Weighted clusters for the spin-1/2 XXZ model in a field on the bilayer kagome lattice, J = (1, 1), Δ = 2, h = 2

Spins 1/2 sit on the infinite bilayer kagome lattice. Its 2D cell has six sites (A1 to A6), and A2(0,1) is A2 shifted by (0,1) cells. Each cell's 15 bonds form two symmetry classes:
class 1, J₁ = 1: A1–A2, A1–A2(0,1), A1–A3, A1–A3(−1,1), A2–A3, A2–A3(−1,0), A4–A5, A4–A5(−1,1), A4–A6, A4–A6(0,1), A5–A6, A5–A6(1,0) (in a layer, making separate nets)
class 2, J₂ = 1: A1–A4, A2–A6, A3–A5 (rungs, making dimers)
H = Σ J (SˣᵢSˣⱼ + SʸᵢSʸⱼ + Δ SᶻᵢSᶻⱼ) − h Σ Sᶻᵢ counts each bond once, with Δ = 2, h = 2 and ħ = 1. Bound the ground-state energy per site, e.

Bounds are rounded outwards (lower ones down, upper ones up). Gaps and percentages come from the printed numbers.

Let t₁, t₂ be the means of ⟨SˣSˣ + SʸSʸ⟩ over each class, z₁, z₂ those of ⟨SᶻSᶻ⟩ over each class and m that of ⟨Sᶻ⟩ over the sites. Then e = 2t₁ + 0.5 t₂ + 4z₁ + z₂ − 2m. Let each bond take the field 0.4 |J| from each end. One bond splits by its total Sᶻ, with levels −1, 0, 0.1, 0.9. Term by term, e ≥ −(5/2) × 1 = −2.5000.

Any state bounds e from above. These repeat a unit along the given cell vectors, perhaps with commuting or disjoint gates on top, so that interval arithmetic can evaluate them on the infinite lattice.
optimized unit | repeated by | e ≤
six unentangled spins | (1,0) (0,1) | −0.7502
six spins with 15 commuting gates exp(−iθSᶻSᶻ), one a bond, in local axes | (1,0) (0,1) | −0.8576
one 16-site and one 8-site cluster | (2,−4) (1,0) | −0.8384
one 16-site and one 8-site cluster joined by three 4-site and four 3-site gates | (2,−4) (1,0) | −0.8701

For Anderson's cluster bound, spread one cell's total couplings, 12 for t₁, 3 for t₂, 24 for z₁, 6 for z₂ and −12 for m, over the matching terms in a cluster, to make an operator W. Averaged over its symmetry copies, ⟨W⟩ = 6e in the ground state, so e ≥ λ/6 for its lowest eigenvalue λ. The weights can be tuned, and other terms added with weights that cancel over equivalent places, since neither changes that average. These are six of 43 clusters tried with tuned weights, each the best trade-off of bound and simplicity in its size range, except V, picked as a weaker contrast:
I, A1 with four of its five neighbours: A1, A2, A3, A2(0,1), A4
II, A1 with its five neighbours and one further site: A1, A2, A3, A2(0,1), A3(−1,1), A4, A5(−1,1)
III, a class-1 triangle with five of its nine neighbours: A1, A2, A3, A6, A4, A5, A1(0,−1), A3(−1,0)
IV, a class-1 triangle with its nine neighbours: A1, A2, A3, A4, A5, A6, A1(0,−1), A2(1,0), A2(0,1), A3(−1,0), A1(1,−1), A3(−1,1)
V, a class-1 hexagon with six of its twelve neighbours: A1, A3, A2(1,0), A1(1,0), A3(0,1), A2(0,1), A4, A5, A4(1,0), A5(0,1), A6(1,0), A6(0,1)
VI, a square with its ten neighbours: A1, A2, A6, A4, A3, A5, A3(−1,0), A5(−1,0), A3(−1,1), A5(−1,1), A1(0,−1), A2(0,1), A4(0,−1), A6(0,1)

The table has certified lower bounds on e, with the number of free weights in brackets. The gap is from a row's best bound to the best trial state's energy, relative to that energy's magnitude, 0.8701.
cluster | sites | bonds by class | equal weights | tuned weights | added pair terms | added three-site terms | gap | seconds
I | 5 | 4+1 | −1.5136 | −1.1064 (10) | −1.0851 (14) | −1.0623 (29) | 22% | 0.2
II | 7 | 7+2 | −1.2849 | −1.0056 (20) | −0.9936 (34) | −0.9686 (121) | 11% | 1
III | 8 | 9+3 | −1.1186 | −0.9886 (16) | −0.9830 (22) | −0.9603 (87) | 10% | 2
IV | 12 | 15+3 | −1.1413 | −0.9660 (8) | −0.9651 (10) | −0.9424 (49) | 8.3% | 14
V | 12 | 12+6 | −1.4358 | none free | none free | none free | 65% | 0.7
VI | 14 | 18+7 | −0.9938 | −0.9494 (17) | −0.9411 (33) | not run | 8.2% | 18
On VI, tuned weights close 36% of the gap from −0.9938 and added pair terms 6.7%. The 8 sites of III beat the 12 of V by 0.4755.

Number the sites of IV from 1 to 12. Each row's terms share its weight evenly.
for | terms | equal weight | mean in a ground state of that W | tuned weight
t₁ | 1–2, 1–3, 2–3 | 2.4 | −0.069 | 5.72
t₁ | 1–9, 1–12, 2–7, 2–10, 3–8, 3–11 | 4.8 | −0.126 | 3.96
t₁ | 4–5, 4–6, 5–6 | 2.4 | −0.101 | 1.42
t₁ | 7–10, 8–11, 9–12 | 2.4 | −0.137 | 0.9
t₂ | 1–4, 2–6, 3–5 | 3 | −0.218 | 3
z₁ | 1–2, 1–3, 2–3 | 4.8 | −0.073 | 10.06
z₁ | 1–9, 1–12, 2–7, 2–10, 3–8, 3–11 | 9.6 | −0.125 | 8.09
z₁ | 4–5, 4–6, 5–6 | 4.8 | −0.073 | 3.24
z₁ | 7–10, 8–11, 9–12 | 4.8 | 0.053 | 2.61
z₂ | 1–4, 2–6, 3–5 | 6 | −0.201 | 6
m | 1, 2, 3 | −3 | −0.081 | −7.32
m | 4, 5, 6 | −3 | 0.140 | −3.44
m | 7, 8, 9, 10, 11, 12 | −6 | 0.303 | −1.24
Equal weights let m be −0.081 on site 1 but 0.303 on the equivalent site 7. Tuning gives these two terms the weights −2.4 and −0.21, and both means become 0.123 in a mixture of the tuned W's lowest states. For total Sᶻ = 0, 1, 2, 3, 4, W's lowest levels are −5.6975, −5.7955, −5.7955, −5.1686, −4.2705, and no other sector goes below the least of them. With these rounded weights, interval Cholesky factorization proves W ≥ −5.7955, so e ≥ −0.9660.

That optimum still tells apart operators that the lattice makes equivalent. Added terms equalize the set below, the best of up to four tried, using one of the two further free weights.
added terms | mean beforehand | weight
SˣSˣ + SʸSʸ on 1–5, 1–6, 2–4, 2–5, 3–4, 3–6 | 0.051 | −0.76
SˣSˣ + SʸSʸ on 4–9, 4–12, 5–8, 5–11, 6–7, 6–10 | 0.060 | 0.76
The 13 earlier weights are now 5.43, 4.24, 1.47, 0.86, 3, 11.22, 7.28, 3.31, 2.19, 6, −7.49, −3.42, −1.09. With this rounding, W ≥ −5.7924, so e ≥ −0.9654, a gain of 0.0006. The table's −0.9651 comes from a separate certificate, with all ten free weights tuned to seven decimals.

The best lower bound is the table's entry for VI with added pair terms, whose certificate isn't printed. So −0.9411 ≤ e ≤ −0.8701, which is 0.1199 to 0.1909 below the unentangled state's −0.7502.
uncertified mean | optimum of cluster VI | best trial state | difference × coefficient in e
t₁ | −0.1139 | −0.0889 | 0.0500
t₂ | −0.1486 | −0.1262 | 0.0112
z₁ | −0.0693 | −0.0655 | 0.0152
z₂ | −0.0975 | −0.1021 | −0.0046
m | 0.1321 | 0.1326 | −0.0010
The last column adds up to 0.0708, which differs from cluster VI's gap of 0.0710 owing to rounding.

Retuning cluster IV, without added terms, at other values of h gives these bounds, beside some of its uncertified means:
h | e ≥ | m
0.5 | −0.8784 | 0.02
1 | −0.8909 | 0.04
1.5 | −0.9177 | 0.08
2.5 | −1.0362 | 0.15
3 | −1.1143 | 0.16
4 | −1.2832 | 0.19
Used as a trial state at another h, the original ground state has energy e + (−m)(h − 2), which can't be below that row's bound. Since e ≤ −0.8701, h = 4 gives m ≤ (−1.2832 + 0.8701)/(−2) ≤ 0.207 and h = 0.5 gives m ≥ (−0.8784 + 0.8701)/1.5 ≥ −0.006.